Free energy of a spin-1 Heisenberg cluster of six sites

Quantum spins a, b, c, d, e, f of size 1 have H = ΣJ S·S′ = −(a·b + a·f + d·e + e·f) + b·c + c·d + c·e + c·f. With ħ and Boltzmann's constant 1, bound F = −T ln Z at T = 2.

Bounds are rounded outwards (lower ones down, upper ones up), and the gaps between them come from the printed numbers.

There are 3⁶ = 729 states. With X = S(S + 1) = 2, the means mₙ of Hⁿ over them are m₁ = 0, m₂ = ΣJ²XX′/3 = (4×2² + 4×2²)/3 = 32/3 and, with two triangles, cde and cef, m₃ = (2/3)ΣΠ(JX) − ΣJ³XX′/6 = (2/3)(−2×8) − 0/6 = −32/3. Exact integer traces give the next ones as 976/3, −7640/9, 136936/9, −1738408/27.

Adding angular momenta, −a·(b + f) ≥ −2, c·(b + d + e + f) ≥ −5 and −e·(d + f) ≥ −2, so H ≥ −9. Likewise −a·(b + f) ≤ 3, c·(b + d + e + f) ≤ 4 and −e·(d + f) ≤ 3, so H ≤ 10.

Z/729 is the mean over the spectrum of φ(x) = exp(−(1/2)x), whose derivatives alternate in sign. A Gauss, Radau or Lobatto rule replaces the spectrum by a few weighted nodes with the same first K moments. It fixes none, one or both of those two ends as nodes, and the others are the roots of an orthogonal polynomial. By Hermite's remainder it overestimates Z if it has a node at −9, and otherwise underestimates it.
K = 2: Radau gives (32/275) φ(−9) + (243/275) φ(32/27) ≈ 10.475 + 0.489, so F ≥ −17.973.
   Radau gives (75/83) φ(−16/15) + (8/83) φ(10) ≈ 1.540 + 0.001, so F ≤ −14.048.
K = 3: Lobatto gives 0.07584 φ(−9) + 0.8796 φ(32/119) + 0.04460 φ(10) ≈ 6.827 + 0.769 + 0.0003, so F ≥ −17.239.
   Gauss, from the roots of 3x² + 3x − 32, gives 0.4243 φ((−3 − √393)/6) + 0.5757 φ((−3 + √393)/6) ≈ 2.843 + 0.142, so F ≤ −15.370.
K = 4: Radau, from the roots of 368x² − 649x − 2720, gives 0.036604 φ(−9) + 0.57268 φ(−1.9763) + 0.3907 φ(3.740) ≈ 3.2950 + 1.5384 + 0.0602, so F ≥ −16.360.
   Radau, from the roots of 298x² + 863x − 2576, gives 0.30004 φ(−4.7253) + 0.6831 φ(1.829) + 0.01681 φ(10) ≈ 3.186 + 0.274 + 0.0001, so F ≤ −15.665.
K = 5: Lobatto, from the roots of 16554x² − 1243x − 129872, gives 0.028287 φ(−9) + 0.45717 φ(−2.7637) + 0.5065 φ(2.839) + 0.008018 φ(10) ≈ 2.5463 + 1.8206 + 0.1225 + 0.0001, so F ≥ −16.187.
   Gauss, from the roots of 678x³ + 1383x² − 19296x − 7520, gives 0.13813 φ(−6.2864) + 0.6229 φ(−0.3812) + 0.23895 φ(4.628) ≈ 3.202 + 0.754 + 0.024, so F ≤ −15.945.
K = 6: Radau, from the roots of x³ − 2.12019x² − 21.1236x + 19.6565, gives 0.01972 φ(−9) + 0.26433 φ(−4.1360) + 0.5739 φ(0.8848) + 0.1420 φ(5.371) ≈ 1.775 + 2.091 + 0.369 + 0.010, so F ≥ −16.075.
   Radau, from the roots of x³ + 4.4040x² − 21.614x − 31.528, gives 0.09704 φ(−6.880) + 0.5476 φ(−1.235) + 0.3514 φ(3.711) + 0.004009 φ(10) ≈ 3.026 + 1.015 + 0.055 + 3×10⁻⁵, so F ≤ −16.003.

Twenty traces took 0.2 s. Gaps are relative to −T ln 729 − F, which is 2.87 at the last row's midpoint, and K = 11 is skipped.
K | F ≥ | F ≤ | gap
6 | −16.075 | −16.003 | 2.5%
7 | −16.059 | −16.040 | 0.66%
8 | −16.0505 | −16.0460 | 0.16%
9 | −16.04943 | −16.04858 | 0.030%
10 | −16.04901 | −16.04884 | 0.0059%
12 | −16.0489525 | −16.0489478 | 0.00016%
13 | −16.04895138 | −16.04895073 | 2.3×10⁻⁵%
For the lower bound at K = 6, the bond-by-bond floor −12 gives −16.153, and the floor −8.93 from a certified diagonalization gives −16.073.

The susceptibility has χT = tr M²e^(−H/T)/Z, with M = ΣSᶻ. The same rules bound that trace, on the spectrum weighted by M², and it is divided by the opposite bound on Z. The mean of M² over all states is ΣX/3 = 4, that of M²H is (2/9)ΣJXX′ = 0, and higher powers of H give 128/3, −1904/27, 38224/27, −1351360/243. With K = 12:
T | F ≥ | F ≤ | χT ≥ | χT ≤
8 | −53.426 | −53.425 | 4.009 | 4.010
4 | −27.790 | −27.789 | 4.080 | 4.081
2 | −16.049 | −16.048 | 4.519 | 4.520
1 | −11.571 | −11.569 | 5.61 | 5.64
1/2 | −10.09 | −10.04 | 6.07 | 6.87